Raising a lower bound a few operators at a time: one N–H σ bond and one lone pair of ammonia oxide

Ammonia oxide (H₃NO, SMILES [NH3+][O-]). Bond lengths in Å: N–H5 1.04. We keep 4 electrons in 3 localized RHF/def2-SVP orbitals, and freeze the other 14. Filled in the mean field: 1 = σ(N–H5), 2 = p(O). Empty: 3 = σ*(N–H5).

Let a_p and b_p remove an up and a down electron from orbital p, and E_pq = a_p†a_q + b_p†b_q. Then H = Σ h_pq E_pq + ½ Σ (pq|rs) (E_pq E_rs − δ_qr E_ps) is defined by these rounded integrals, with h_pq = h_qp and (pq|rs) = (qp|rs) = (rs|pq). Any others are set to zero. That can drop small repulsion integrals, apart from their mean field, which we add to h. With that and the rounding, this H is only a model of the active space. Energies are in millihartree.
h11 = −2248, h22 = −1745, h33 = −1270, h12 = −36, h13 = −141, h23 = 2
(11|11) = 775, (11|22) = 305, (11|33) = 669, (22|22) = 747, (22|33) = 295, (33|33) = 645
(13|13) = 167, (23|23) = 4
(11|12) = −8, (11|13) = 55, (11|23) = 16, (22|12) = 8, (22|13) = 43, (22|23) = −27, (33|12) = −7, (33|13) = 10, (33|23) = 17
(12|13) = 7, (13|23) = −5

E₀ is the lowest energy of this finite-basis H for N↑ = 2 up and N↓ = 2 down electrons. Write u_p = a_p†a_p and d_p = b_p†b_p for the occupations. ⟨H⟩ is linear in the moments, the expectation values of normal-ordered products, which make up the reduced density matrices (RDMs). As H is real, we can take the state to be real, so that a product and its adjoint have the same moment. We also average every state over exchanging up and down, so that ⟨d1⟩ = ⟨u1⟩ and so on. Minimizing ⟨H⟩ over all values of the moments that meet a chosen set of necessary conditions is a semidefinite program, and gives a lower bound (the variational 2-RDM method, or bootstrap).

The N-representability conditions that we impose are:
- Sum rules: ⟨(N↑ − 2)X⟩ = ⟨(N↓ − 2)X⟩ = 0, where X is 1, a_p†a_q or b_p†b_q.
- Box bounds: a product of occupations has a moment between 0 and 1, and any other moment is within ±0.5.
- ⟨A†A⟩ ≥ 0 for each single operator A that is a product of one or two creators or annihilators.
- The square O†O has ⟨O†O⟩ ≥ 0 for every real combination O of the operators in a chosen basis, so that their moment matrix ⟨A†B⟩ is positive semidefinite. It has a block for each way of changing N↑ and N↓, up to exchanging them: a†a (with b†b and 1), a†b, aa, ba, a†a†, a†b†, a and a†. Complete blocks give the P (pair), Q (hole pair) and G (particle–hole) conditions. With only two holes, Q alone would already be exact.

This H is small enough to diagonalize, so we do that first. To make a trial state, we take the main kets of the exact lowest state, and optimize and round their amplitudes. This trial state, which we don't normalize, gives an upper bound. In its kets, pq creates the singlet pair a_p†b_q† + a_q†b_p†, and pp creates a_p†b_p†.
ψ = 100|11 22⟩ − 9|22 33⟩
Its energy is U ≈ −5259.532, and its correlation energy, counted from its first ket, is 15.5. The orbitals hold 1.98, 2.00 and 0.02 electrons. By the gap we mean U minus the lower bound, and by a gain or loss a rise or fall of the lower bound. We also solve with complete blocks beforehand, and use that bound and E₀ to judge our progress and decide when to stop.

We start with an empty basis. The bound is then −5973.

At each step we look for single operators or small groups that would rule out the current minimizer, and shortlist them, mainly by cheap estimates that use ψ. We try each candidate by solving again, and keep the one that raises the bound most per operator. Those that we show or work through are picked afterwards: the winner, and a sample that favours large gains and violations. Choices are made before rounding, and ties or very near ties are broken arbitrarily. Gains, losses and computed bounds follow from the rounded gaps, so a very small gain or loss shows as zero. Moments, matrix entries, weights and other diagnostics are each rounded from unrounded values, so they can disagree in the last digits, or show as zero when small. Numbers are computed in floating point unless they are called proved. Proved bounds are rounded outwards, and the windows between them come from the printed numbers, as do percentages. By the minimizer we mean the optimal moments, taken near their analytic centre if they aren't unique.

The dual solution is a certificate: it writes ⟨H⟩ as the bound plus nonnegative terms, such as weighted squares. A term's slack is its value in ψ, so the slacks add up to the gap and show where the bound, or ψ, falls short. In a tight certificate, an operator's square can therefore have a large weight only if the operator nearly annihilates ψ. A certificate's split into squares isn't unique, so squares that we quote in different places can come from different splits.

Step 1. The gap is 713. We try 22 candidates, and show 13.
Terms with most slack, taking at most one from each block: 334(0.5 + ⟨a1†b3†b1a3⟩) has 167; 334(0.5 + ⟨a1†b1†b3a3⟩) has 137.
(a) The minimizer has ⟨d2a2†a3⟩ = 0.5 (0.00 in ψ; coefficient −108 in ⟨H⟩, counting every term with this moment), ⟨a2†a3⟩ = −0.25 (0.00 in ψ; coefficient 8 in ⟨H⟩), ⟨a2†b3†b2a3⟩ = −0.5 (0.00 in ψ; coefficient 8 in ⟨H⟩), ⟨u2⟩ = 1, ⟨u3⟩ = 0, ⟨u2d2⟩ = 1 and ⟨u2d3⟩ = 0. For O = a2†b2† − 0.9 a2†b3† − 0.9 a3†b2†,
⟨O†O⟩ = [1 − 2⟨u2⟩ + ⟨u2d2⟩] + 1.62[1 − ⟨u2⟩ − ⟨u3⟩ + ⟨u2d3⟩] − 3.6[⟨d2a2†a3⟩ − ⟨a2†a3⟩] + 1.62⟨a2†b3†b2a3⟩ = 0.00 + 0.00 − 2.70 − 0.81 = −3.51, against 0 in ψ.
Adding a2†b2†, a2†b3† and a3†b2† would constrain ⟨d2a2†a3⟩ and ⟨a2†b3†b2a3⟩, whose box-bound terms have slack 43 + 4 = 47. They gain 133.
(b) The minimizer has ⟨a1†b1†b3a3⟩ = −0.5 (−0.09 in ψ; coefficient 334 in ⟨H⟩), ⟨u1⟩ = 1 and ⟨u1u3⟩ = 0. For O = b1†b3 + 0.4 a3†a1,
⟨O†O⟩ = [⟨u3⟩ − ⟨u1u3⟩] + 0.16[⟨u1⟩ − ⟨u1u3⟩] + 0.8⟨a1†b1†b3a3⟩ = 0.00 + 0.16 − 0.40 = −0.24, against 0.10 in ψ.
Adding a3†a1 and b1†b3 would constrain ⟨a1†b1†b3a3⟩, whose box-bound term has slack 137. They gain 150.
(c) The minimizer has ⟨a1†b3†b1a3⟩ = −0.5 (0.00 in ψ; coefficient 334 in ⟨H⟩). For O = a1†a3 + b1†b3,
⟨O†O⟩ = 2[⟨u3⟩ − ⟨u1u3⟩] + 2⟨a1†b3†b1a3⟩ = 0.00 − 1.00 = −1.00, against 0.02 in ψ.
Adding a1†a3 and b1†b3 would constrain ⟨a1†b3†b1a3⟩, whose box-bound term has slack 167. They gain 167.
Gains from other candidates: a1†b1, a1†b3 and a2†b1 → 82; a1†b1, a1†b3 and a2†b3 → 80; a1†b1 and a3†b3 → 167; b3a1 and b1a3 → 167; b3a1, b1a3 and b3a3 → 245; b3a1 and b3a3 → 78; b1a3 and b3a3 → 78; a1†b1† and a3†b3† → 151; a1†b3† and a3†b1† → 167; a2†b2† and a3†b2† → 129.
We keep a1†a3 and b1†b3. Since a1†a3 puts an electron into the nearly full σ(N–H5), it nearly annihilates ψ, and its square averages to only 0.0080 there. The new certificate has a1†a3 in the square of a1†a3 + 0.81 b1†b3, with weight 207, and its cross terms with a1†a3 supply all of the coefficient 334 of ⟨a1†b3†b1a3⟩ in ⟨H⟩.

Step 2. The gap is 546. We try 24 candidates, and show 8.
(a) The minimizer has ⟨a1†b1†b3a3⟩ = −0.5 (−0.09 in ψ; coefficient 334 in ⟨H⟩), ⟨u1⟩ = 1, ⟨u3⟩ = 0 and ⟨u1u3⟩ = 0. For O = b1†b3 + 0.4 a3†a1,
⟨O†O⟩ = [⟨u3⟩ − ⟨u1u3⟩] + 0.16[⟨u1⟩ − ⟨u1u3⟩] + 0.8⟨a1†b1†b3a3⟩ = 0.00 + 0.16 − 0.40 = −0.24, against 0.10 in ψ.
Adding a3†a1 would constrain ⟨a1†b1†b3a3⟩, whose box-bound term has slack 137. It gains 150.
(b) The minimizer has ⟨a1†b3†b2a3⟩ = 0.5 (0.00 in ψ; coefficient −20 in ⟨H⟩) and ⟨u2u3⟩ = 0. For O = a1†a3 − b2†b3,
⟨O†O⟩ = [⟨u3⟩ − ⟨u1u3⟩] + [⟨u3⟩ − ⟨u2u3⟩] − 2⟨a1†b3†b2a3⟩ = 0.00 + 0.00 − 1.00 = −1.00, against 0.01 in ψ.
Adding b2†b3 would constrain ⟨u3a1†a2⟩ and ⟨a1†b3†b2a3⟩, whose box-bound terms have slack 22 + 10 = 32. It gains 84.
Gains from other candidates: u1 → 34; a2†a3 → 84; a3†a2 → 9; b3†b1 → 150; b1a1 and b3a3 → 145; a1†b1† and a3†b3† → 147.
We keep a3†a1, which moves an electron from σ(N–H5) to σ*(N–H5). To see why b1†b3 and a3†a1 go together, note that b1†b3|22 33⟩ = a3†a1|11 22⟩. These kets have amplitudes −9 and 100 in ψ, so they cancel in b1†b3 + 0.09 a3†a1. Its square averages to 0 in ψ, against 0.0080 for b1†b3 alone. The new certificate has a3†a1 in the square of b1†b3 + 0.1 a1†a3 + 0.1 a3†a1, with weight 1696, and its cross terms with a3†a1 supply all of the coefficient 334 of ⟨a1†b1†b3a3⟩ in ⟨H⟩.

Step 3. The gap is 396. We try 24 candidates, and show 7.
(a) The minimizer has ⟨a1†b3†b2a3⟩ = 0.5 (0.00 in ψ; coefficient −20 in ⟨H⟩), ⟨u3⟩ = 0.01, ⟨u1u3⟩ = 0 and ⟨u2u3⟩ = 0.01. For O = a1†a3 − b2†b3,
⟨O†O⟩ = [⟨u3⟩ − ⟨u1u3⟩] + [⟨u3⟩ − ⟨u2u3⟩] − 2⟨a1†b3†b2a3⟩ = 0.01 + 0.00 − 1.00 = −0.99, against 0.01 in ψ.
Adding b2†b3 would constrain ⟨u3a1†a2⟩, ⟨a1†b3†b2a3⟩ and ⟨a1†b2†b3a3⟩, whose box-bound terms have slack 22 + 10 + 10 = 42. It gains 94.
(b) The minimizer has ⟨d3a1†a3⟩ = 0.5 (0.00 in ψ; coefficient 40 in ⟨H⟩), ⟨d3a2†a3⟩ = −0.5 (0.00 in ψ; coefficient 68 in ⟨H⟩), ⟨u1d3⟩ = 0.01, ⟨u2d3⟩ = 0.01 and ⟨u3d3⟩ = 0. For O = b3a1 − b2a3 − b3a3,
⟨O†O⟩ = ⟨u1d3⟩ + ⟨u2d3⟩ + ⟨u3d3⟩ − 2⟨a1†b3†b2a3⟩ − 2⟨d3a1†a3⟩ + 2⟨d3a2†a3⟩ = 0.01 + 0.01 + 0.00 − 1.00 − 1.00 − 1.00 = −2.98, against 0.02 in ψ.
Adding b3a1, b2a3 and b3a3 would constrain ⟨d3a1†a3⟩, ⟨d3a2†a3⟩ and ⟨a1†b3†b2a3⟩, whose box-bound terms have slack 78 + 45 + 10 = 133. They gain 132.
Gains from other candidates: a2†a3 → 84; a3†a2 → 10; u3, b2†b1 and d3 → 180; b1†b2 and d3 → 177; d3 → 77.
We keep b2†b3, which moves an electron from σ*(N–H5) to p(O). Since b2†b3 puts an electron into the nearly full p(O), it nearly annihilates ψ, and its square averages to about 0 there. The new certificate has b2†b3 in the square of b2†b3 + 0.09 b1†b3 − 0.009 a1†a3 + …, with weight 1157, and its cross terms with b2†b3 supply all of the coefficient −20 of ⟨a1†b3†b2a3⟩ in ⟨H⟩.

In tables, O combines the new operators, and perhaps some already in the basis, so that its square has a negative average at the minimizer.

Step 4. The gap is 302. We try 22 candidates, and show 9.
Terms with most slack: 156(0.5 − ⟨d3a1†a3⟩) has 78; 90(0.5 + ⟨d3a2†a3⟩) has 45; 86(0.5 + ⟨d1a2†a3⟩) has 43.
The off-diagonal moments that lower the minimizer's energy most, relative to ψ, are ⟨a1†a3⟩ = 0.25 (0.00 in ψ; coefficient −564 in ⟨H⟩), ⟨d1a1†a3⟩ = −0.5 (0.00 in ψ; coefficient 220 in ⟨H⟩), ⟨d2a2†a3⟩ = 0.5 (0.00 in ψ; coefficient −108 in ⟨H⟩) and ⟨d3a2†a3⟩ = −0.5 (0.00 in ψ; coefficient 68 in ⟨H⟩).
The minimizer has ⟨a1†b1†b3a2⟩ = −0.5 (0.00 in ψ; coefficient 28 in ⟨H⟩), ⟨u1⟩ = 0.99, ⟨u3⟩ = 0.01, ⟨u1u2⟩ = 0.99 and ⟨u1u3⟩ = 0.00. For O = a1†a3 + b2†b1,
⟨O†O⟩ = [⟨u3⟩ − ⟨u1u3⟩] + [⟨u1⟩ − ⟨u1u2⟩] + 2⟨a1†b1†b3a2⟩ = 0.01 + 0.00 − 1.00 = −0.99, against 0.01 in ψ.
Adding b2†b1 would constrain ⟨a1†b2†b1a3⟩ and ⟨a1†b1†b3a2⟩, whose box-bound terms have slack 14 + 14 = 28. It gains 28.
Other candidates:
add | O | ⟨O†O⟩ | in ψ | gain
1 | b2†b3 − 0.9 a1†a3 + 0.4 | −0.21 | 0.17 | 48
u1, u2 | b2†b3 + 0.7 u1 − 0.7 u2 | −1.4 | <0.01 | 120
u1, u2, b1†b2 | b1†b2 − 0.7 u1 + 0.7 u2 | −1.4 | 0.01 | 173
u2 | b1†b3 + b2†b3 − 0.7 u2 | −0.90 | 0.50 | 53
u3 | u3 + b2†b3 | −1.0 | 0.01 | 123
a1†b3, a3†b3 | a1†b3 + a3†b3 | −1.0 | 0.01 | 77
b1a3, b3a3 | b1a3 − b3a3 | −1.0 | 0.01 | 77
a2†b2†, a2†b3†, a3†b2† | a2†b2† − 0.9 a2†b3† − 0.9 a3†b2† | −3.5 | 0 | 133
We keep u3, which counts the up electrons in σ*(N–H5).

Step 5. The gap is 179.3. We try 22 candidates, and show 9.
Terms with most slack: 86(0.5 + ⟨d1a2†a3⟩) has 43; 86(0.5 − ⟨d2a2†a3⟩) has 43.
Off the diagonal, the energy is lowered most by ⟨d1a1†a3⟩ = −0.5 (0.00 in ψ; coefficient 220 in ⟨H⟩), ⟨d2a2†a3⟩ = 0.5 (0.00 in ψ; coefficient −108 in ⟨H⟩) and ⟨d1a2†a3⟩ = −0.5 (0.00 in ψ; coefficient 64 in ⟨H⟩).
The minimizer has ⟨d2a1†a2⟩ = −0.5 (0.00 in ψ; coefficient 32 in ⟨H⟩) and ⟨d2a1†a3⟩ = 0.5 (0.00 in ψ; coefficient 172 in ⟨H⟩). For A = a2†b1†, B = a2†b2† and C = a2†b3†,
⟨A†A⟩ = 1 − ⟨u1⟩ − ⟨u2⟩ + ⟨u1d2⟩ = 0.00
⟨A†B⟩ = −⟨a1†a2⟩ + ⟨d2a1†a2⟩ = −0.50, ⟨B†B⟩ = 1 − 2⟨u2⟩ + ⟨u2d2⟩ = 0
⟨A†C⟩ = −⟨a1†a3⟩ + ⟨d2a1†a3⟩ = 0.50, ⟨B†C⟩ = −⟨a2†a3⟩ + ⟨d2a2†a3⟩ = 0.50, ⟨C†C⟩ = 1 − ⟨u2⟩ − ⟨u3⟩ + ⟨u2d3⟩ = 0
So O = A + B − C has ⟨O†O⟩ = −3.0, against 0 in ψ.
Adding a2†b1†, a2†b2† and a2†b3† would constrain ⟨d2a2†a3⟩, ⟨d2a1†a2⟩ and ⟨d2a1†a3⟩, whose box-bound terms have slack 43 + 30 + 8 = 81. They gain 138.1.
Other candidates:
add | O | ⟨O†O⟩ | in ψ | gain
u1 | b2†b3 + 0.4 u1 | −0.24 | 0.16 | 61.4
u1, u2, b1†b2 | b1†b2 − 0.7 u1 + 0.7 u2 | −1.4 | 0.01 | 169.7
u1, u2, b2†b1 | b2†b1 − 0.7 u1 + 0.7 u2 | −1.4 | <0.01 | 170.0
b1†b2 | a1†a3 + b1†b2 | −1.0 | 0.02 | 27.9
b2†b1 | a1†a3 + b2†b1 | −1.0 | 0.01 | 28.1
d2 | a1†a3 − 0.4 d2 | −0.23 | 0.17 | 16.3
a2†b2, a2†b3 | a2†b2 + a2†b3 | −1.0 | 0 | 85.9
a1†b2†, a2†b2†, a3†b2† | a1†b2† + a2†b2† − a3†b2† | −3.0 | 0 | 138.1
We keep u1, which counts the up electrons in σ(N–H5).

Step 6. The gap is 117.9. We try 23 candidates.
Terms with most slack: 86(0.5 − ⟨d2a2†a3⟩) has 43; 60(0.5 + ⟨d2a1†a2⟩) has 30.
Off the diagonal, the energy is lowered most by ⟨a1†a3⟩ = 0.11 (0.00 in ψ; coefficient −564 in ⟨H⟩), ⟨d2a2†a3⟩ = 0.5 (0.00 in ψ; coefficient −108 in ⟨H⟩), ⟨d1a1†a2⟩ = 0.5 (0.00 in ψ; coefficient −32 in ⟨H⟩) and ⟨d2a1†a2⟩ = −0.5 (0.00 in ψ; coefficient 32 in ⟨H⟩).
As a check, we then solve for each operator not yet in block a†a, with these gains: the constant → 48.6; a1†a2 → 14.0; a2†a1 → 36.5; u2 → 48.6; a2†a3 → 26.3; a3†a2 → 18.8; d1 → 48.5; b1†b2 → 54.2; b2†b1 → 59.1; d2 → 48.6; b3†b1 → 3.1; b3†b2 → 0.1; d3 → 1.4.
The best of these is also the best of our candidates. We keep b2†b1, which moves an electron from σ(N–H5) to p(O). The new certificate has b2†b1 in the square of b2†b3 − 0.78 b2†b1 + 0.06 u1 − 0.03 a1†a3 + …, with weight 698, and its cross terms with b2†b1 supply all of the coefficient 28 of ⟨a1†b1†b3a2⟩ in ⟨H⟩.

Step 7. The gap is 58.8. We try 22 candidates.
Terms with most slack: 86(0.5 − ⟨d2a2†a3⟩) has 43.
As a check, we then solve for each operator not yet in block a†a, with these gains: the constant → 49.5; a1†a2 → 0.3; a2†a1 → 20.3; u2 → 49.5; a2†a3 → 24.3; a3†a2 → 17.3; d1 → 49.5; b1†b2 → 0.5; d2 → 49.5; b3†b1 → 23.3; b3†b2 → 0.1; d3 → 1.3.
The best of these is also the best of our candidates. We keep the constant.

Step 8. The gap is 9.29. We try 22 candidates, and show 8.
Terms with most slack: 8.0(0.5 + ⟨a2†b3†b2a3⟩) has 4.0; 8.0(0.5 + ⟨a2†b2†b3a3⟩) has 4.0.
(a) The minimizer has ⟨a2†b2†b3a3⟩ = −0.5 (0.00 in ψ; coefficient 8 in ⟨H⟩), ⟨u2d2⟩ = 1.00 and ⟨u3d3⟩ = 0.00. For O = b3a3 + 0.4 b2a2,
⟨O†O⟩ = ⟨u3d3⟩ + 0.16⟨u2d2⟩ + 0.8⟨a2†b2†b3a3⟩ = 0.00 + 0.16 − 0.40 = −0.24, against 0.17 in ψ.
Adding b2a2 and b3a3 would constrain ⟨a2†b2†b3a3⟩, whose box-bound term has slack 4.0. They gain 3.75.
(b) The minimizer has ⟨a2†b3†b2a3⟩ = −0.5 (0.00 in ψ; coefficient 8 in ⟨H⟩), ⟨u2⟩ = 1.00, ⟨u3⟩ = 0.01 and ⟨u2d3⟩ = 0.01. For O = a2†b3† + a3†b2†,
⟨O†O⟩ = 2[1 − ⟨u2⟩ − ⟨u3⟩ + ⟨u2d3⟩] + 2⟨a2†b3†b2a3⟩ = 0.00 − 1.00 = −1.00, against 0 in ψ.
Adding a2†b3† and a3†b2† would constrain ⟨a2†b3†b2a3⟩, whose box-bound term has slack 4.0. They gain 4.00.
(c) The minimizer has ⟨u2u3⟩ = 0.01. For O = a2†a3 + b2†b3,
⟨O†O⟩ = 2[⟨u3⟩ − ⟨u2u3⟩] + 2⟨a2†b3†b2a3⟩ = 0.00 − 1.00 = −1.00, against 0 in ψ.
Adding a2†a3 would constrain ⟨a2†b3†b2a3⟩, whose box-bound term has slack 4.0. It gains 4.00.
Gains from other candidates: a3†a2 → 4.16; a2†b2 and a3†b3 → 3.99; a2†b3 and a3†b2 → 3.86; b3a2 and b2a3 → 3.92; a2†b2† and a3†b3† → 3.98.
We keep a3†a2, which moves an electron from p(O) to σ*(N–H5).

Step 9. The gap is 5.13. We try 22 candidates.
Off the diagonal, the energy is lowered most by ⟨a2†b3†b2a3⟩ = −0.5 (0.00 in ψ; coefficient 8 in ⟨H⟩), ⟨a1†b1†b3a3⟩ = −0.098 (−0.089 in ψ; coefficient 334 in ⟨H⟩), ⟨d1a1†a3⟩ = −0.004 (0.000 in ψ; coefficient 220 in ⟨H⟩) and ⟨d2a1†a3⟩ = −0.0033 (0.0000 in ψ; coefficient 172 in ⟨H⟩).
As a check, we then solve for each operator not yet in block a†a, with these gains: a1†a2 → 0.00; a2†a1 → 0.00; u2 → 0.00; a2†a3 → 4.00; d1 → 0.02; b1†b2 → 0.00; d2 → 0.00; b3†b1 → 0.16; b3†b2 → 0.03; d3 → 0.02.
The best of these is also the best of our candidates. We keep a2†a3, which moves an electron from σ*(N–H5) to p(O). The new certificate has a2†a3 in the square of b1†b3 − 0.36 b2†b3 + 0.1 a3†a1 − 0.009 a2†a3 + …, with weight 1303, and its cross terms with a2†a3 supply all of the coefficient 8 of ⟨a2†b3†b2a3⟩ in ⟨H⟩.

Step 10. The gap is 1.129. We try 22 candidates, and show 9.
Terms with most slack: the square of a1†b1† with weight 82 has 0.66; the square of b1†b3 − 0.22 b2†b3 + 0.1 a1†a3 + 0.1 a3†a1 + … with weight 1508 has 0.44.
(a) The minimizer has ⟨u1d3⟩ = 0.010 (0.000 in ψ). For A = a1†b3 and B = a2†b3,
⟨A†A⟩ = ⟨u3⟩ − ⟨u1d3⟩ = 0.0001
⟨A†B⟩ = −⟨d3a1†a2⟩ = 0.00071, ⟨B†B⟩ = ⟨u3⟩ − ⟨u2d3⟩ = 0.0001
So O = A − B has ⟨O†O⟩ = −0.0012, against 0.0080 in ψ.
Adding a1†b3 and a2†b3 gains 0.008.
(b) The minimizer has ⟨u1d1⟩ = 0.980 (0.992 in ψ). For A = a1†b1† and B = a3†b3†,
⟨A†A⟩ = 1 − 2⟨u1⟩ + ⟨u1d1⟩ = 0
⟨A†B⟩ = ⟨a1†b1†b3a3⟩ = −0.098, ⟨B†B⟩ = 1 − 2⟨u3⟩ + ⟨u3d3⟩ = 0.98
So O = A + 0.1B has ⟨O†O⟩ = −0.010, against 0.0001 in ψ.
Adding a1†b1† and a3†b3† gains 0.762.
Gains from other candidates: a1†a2 → 0.005; b1†b2 → 0.002; b3†b1 → 0.163; a1†b1 and a2†b1 → 0.010; a1†b3 and a3†b1 → 0.756; b1a1 and b3a3 → 0.750; a1†b3† and a2†b3† → 0.009.
We keep a1†b1† and a3†b3†. Note that a1†b1†|22 33⟩ = a3†b3†|11 22⟩. These kets have amplitudes −9 and 100 in ψ, so they cancel in a1†b1† + 0.09 a3†b3†. Its square averages to 0 in ψ, against 0.0080 for a1†b1† alone. The new certificate has a3†b3† in the square of a1†b1† + 0.09 a3†b3†, with weight 81.

With 12 operators added, the bound is −5259.899 and the gap is 0.367. We stop here, because little is left to gain in this way.

If a square averages to −v at the minimizer, forcing it up to zero should raise the bound by about kv²/2, where k is its stiffness. A new operator often gains more than that, since it allows other squares too. One extra solve gives the stiffness of every square: 1/k = gᵀ(∇²Φ)⁻¹g, where g is the gradient of that average with respect to the independent moments, and Φ = −μ Σ log det is the interior-point solver's barrier, summed over the blocks and scalar inequalities, at the central path's point with μ = gap/200. These estimates can be a poor guide, so we leave them out at steps where box bounds account for much of the gap, and out of a step's table, or its set of worked examples, if that has an estimate far above the gap.

To judge what completing one block would gain, we can add up kv²/2 over the negative eigenvectors that it would have at the last minimizer:
block | lowest eigenvalue | Σ kv²/2 | gain
a†a | −0.0020 | <0.001 | 0.199
a†b | −0.0019 | <0.001 | 0.207
aa | 0 | 0 | 0.000
ba | −0.0011 | 0.12 | 0.148
a†a† | 0 | 0 | 0.000
a†b† | −0.0042 | <0.001 | 0.207
Completing every block, which gives all of P, Q and G, would leave a gap of 0.160. Adding the T1 and T2 conditions as well, ⟨O†O + OO†⟩ ≥ 0 for every cubic O, would leave 0.160.

For a proof in whole numbers, we take the conditions that we chose, and leave out operators or split blocks wherever that loses little. We then search for whole numbers near their sum-of-squares certificate for 100⟨H⟩, by lattice reduction and simulated annealing, having found nothing good enough for 20⟨H⟩ or 40⟨H⟩. Each Gram matrix Z below is given by its lower triangle. It is positive semidefinite, since in Gaussian elimination every pivot is positive, and so Σ Z_AB ⟨A†B⟩ ≥ 0.

b1†b3: 165900
b2†b3: 7143 80705
b2†b1: 15918 12904 15753
a2†a3: −1000 400 0 7218
u1: 2400 8600 −3200 42 5085
1: −1690 −8705 3179 −10 −5076 5071
u3: −6600 8800 −3000 106 4655 −4690 4824
a1†a3: 16700 0 1400 436 200 −125 −726 1786
a3†a1: 15605 16 1400 −73 162 −94 −691 1581 1474
a3†a2: −1016 400 0 45 17 −22 78 −105 −99 9
Pivots: 165900, 80397, 12369, 7209, 2350, 0.09, 20, 45, 0.21, 0.006

a1†b1†: 11117
a3†b3†: 1095 108
Pivots: 11117, 0.14

Single squares, with |O|² = O†O: 81226|a2†b2†|²
Sum rules: (N↑ − 2)(−212447 + 94227 u1 + 14160 a1†a2 + 43008 a1†a3 − 17474 u2 + 3482 a2†a3 + 163606 u3 + 66426 d1 + 3200 b1†b2 + 17200 b1†b3 − 5392 d2 − 10800 b2†b3 + 64392 d3)
Subtract the averages of all these from 100⟨H⟩. For example, these coefficients of 100⟨H⟩ split as follows:
⟨a1†a2⟩: −14400 = 6160 (a†a) − 20560 (sum rules)
⟨a1†a3⟩: −56400 = 21008 (a†a) − 77408 (sum rules)
⟨a2†a3⟩: 800 = −17318 (a†a) + 18118 (sum rules)
⟨u1a2†a3⟩: 3600 = 118 (a†a) + 3482 (sum rules)
⟨d1a1†a2⟩: −3200 = −6400 (a†a) + 3200 (sum rules)
⟨d1a1†a3⟩: 22000 = 4800 (a†a) + 17200 (sum rules)
⟨d1a2†a3⟩: 6400 = 17200 (a†a) − 10800 (sum rules)
⟨a1†b1†b3a3⟩: 33400 = 31210 (a†a) + 2190 (a†b†)
The remainder is −522416 − 2368⟨u2⟩ + 2417⟨u1u3⟩ − 43⟨u1d1⟩ − 34⟨u1d2⟩ + 2982⟨u1d3⟩ − 1134⟨u2d2⟩, which by the box bounds is at least −525995.
So E₀ ≥ −525995/100. The computed bound was −5259.899, so this shorter proof gives up 0.051.

With the trial state, we have proved −5259.950 ≤ E₀ ≤ −5259.532, a window of 0.418, or 2.7% of ψ's correlation energy. Our earlier diagonalization gave E₀ ≈ −5259.693, so the lower bound is off by 0.257 and the upper by 0.161.